A wire network of five cells at flux 1/6 per square

· 1 1 ·
2 3 3 3
4 5 5 ·

Equal digits mark the unit squares of one cell, and thin wires follow the cells' outlines. With f = 1/6 flux quanta per square, bound the lowest eigenvalue λ of (−i d/ds − a)², where a is the vector potential along a wire and junctions are Kirchhoff. In a superconductor, λ sets the Little–Parks shift of Tc.

Bounds are rounded outwards (lower ones down, upper ones up). Percentages come from the printed bounds.

From the picture's lower left corner, the junctions are at A(1, 2), B(3, 2), C(0, 1), D(1, 1), E(3, 1), F(1, 0). A ring of length P whose flux is δ from an integer costs at least (2πδ/P)². Share out each wire's kinetic energy among rings:

cells enclosed | wires | P | flux | level | share | share×level ≥
1 | AB AB′ | 6 | 1/3 | π²/81 | 3/5 | 0.0731
2 | AC AD CD | 4 | 1/6 | π²/144 | 1/5 | 0.0137
3 | AB AD BE DE | 8 | 1/2 | π²/64 | 2/5 | 0.0616
5 | DE DF EF | 6 | 1/3 | π²/81 | 1/5 | 0.0243
2, 4 | AC AD CF DF | 6 | 1/3 | π²/81 | 2/5 | 0.0487
4, 5 | CD CF DE EF | 8 | 1/2 | π²/64 | 2/5 | 0.0616
1, 2, 3, 5 | AB′ AC BE CD DF EF | 14 | 4/3 | π²/441 | 1/5 | 0.0044
1, 2, 3, 4, 5 | AB′ AC BE CF EF | 14 | 3/2 | π²/196 | 1/5 | 0.0100

No wire's shares may exceed 1 in all, and each wire collects share×level from every ring through it. The phase θ is for later.

wire | cells beside it | ℓ | θ = 2πf∫x dy | share used | cost per probability
AB | 1, 3 | 2 | 0 | 1 | 0.0731 + 0.0616 = 0.1347
AB′ | 1 | 4 | −2π/3 | 1 | 0.0731 + 0.0044 + 0.0100 = 0.0875
AC | 2 | 2 | 0 | 1 | 0.0137 + 0.0487 + 0.0044 + 0.0100 = 0.0768
AD | 2, 3 | 1 | −π/3 | 1 | 0.0137 + 0.0616 + 0.0487 = 0.1240
BE | 3 | 3 | −4π/3 | 4/5 | 0.0616 + 0.0044 + 0.0100 = 0.0760
CD | 2, 4 | 1 | 0 | 4/5 | 0.0137 + 0.0616 + 0.0044 = 0.0797
CF | 4 | 2 | 0 | 1 | 0.0487 + 0.0616 + 0.0100 = 0.1203
DE | 3, 5 | 2 | 0 | 1 | 0.0616 + 0.0243 + 0.0616 = 0.1475
DF | 4, 5 | 1 | −π/3 | 4/5 | 0.0243 + 0.0487 + 0.0044 = 0.0774
EF | 5 | 3 | −π | 1 | 0.0243 + 0.0616 + 0.0044 + 0.0100 = 0.1003

The cheapest wire bounds the whole, so λ ≥ 0.0760, set by BE. From above, London's trial state has constant modulus. If its phase winds (0, 0, 1, 0, 0) times around the cells, its loop currents 2πj obey Kirchhoff's equations, with lengths as resistances and winding − flux as the source:

6j₁ − 2j₃ = −1/3
4j₂ − j₃ − j₄ = −1/6
−2j₁ − j₂ + 8j₃ − 2j₅ = 1 − 1/2
−j₂ + 4j₄ − j₅ = −1/6
−2j₃ − j₄ + 6j₅ = −1/3

Thus j ≈ (−0.04537, −0.05120, 0.03055, −0.06867, −0.05682), and Σj×(right side) ≈ 0.06932. Times 4π², over the total length 21, this gives λ ≤ 0.1304. The windings (0, 0, 0, 0, 1) give the next-lowest value, 0.2514.

Solving on each wire gives an exact count. The levels below k² number Σ⌊kℓ/π⌋ plus the negative pivots of the Hermitian matrix with diagonal Σ cot kℓ and off-diagonals −Σexp(iθ)/sin kℓ.

Here every kℓ is below π, so only the pivots count.

k | pivots, A to F | count
0.3517 | 5.25, 1.56, 4.52, 4.61, 1.11, 0.0030 | 0
0.3518 | 5.25, 1.56, 4.52, 4.61, 1.10, −0.0022 | 1

The count gives 0.123692 ≤ λ ≤ 0.123764. The rings reach 61% of that upper bound, and London's exceeds it by 5.4%.

The three methods at this and other fields:

flux f | rings' bound, best shares | λ | London's bound | windings
1/20 | 0.0176 | 0.0276 to 0.0277 | 0.0282 | (0, 0, 0, 0, 0)
1/10 | 0.0491 | 0.0934 to 0.0935 | 0.113 | (0, 0, 0, 0, 0)
1/6 | 0.0783 | 0.123692 to 0.123764 | 0.131 | (0, 0, 1, 0, 0)
1/5 | 0.0718 | 0.154 to 0.155 | 0.172 | (0, 0, 1, 0, 0)
3/10 | 0.0818 | 0.155 to 0.156 | 0.210 | (1, 0, 1, 0, 1)
2/5 | 0.0438 | 0.101 to 0.102 | 0.220 | (1, 1, 1, 0, 1)
1/2 | 0.0546 | 0.120 to 0.121 | 0.248 | (1, 0, 2, 1, 1)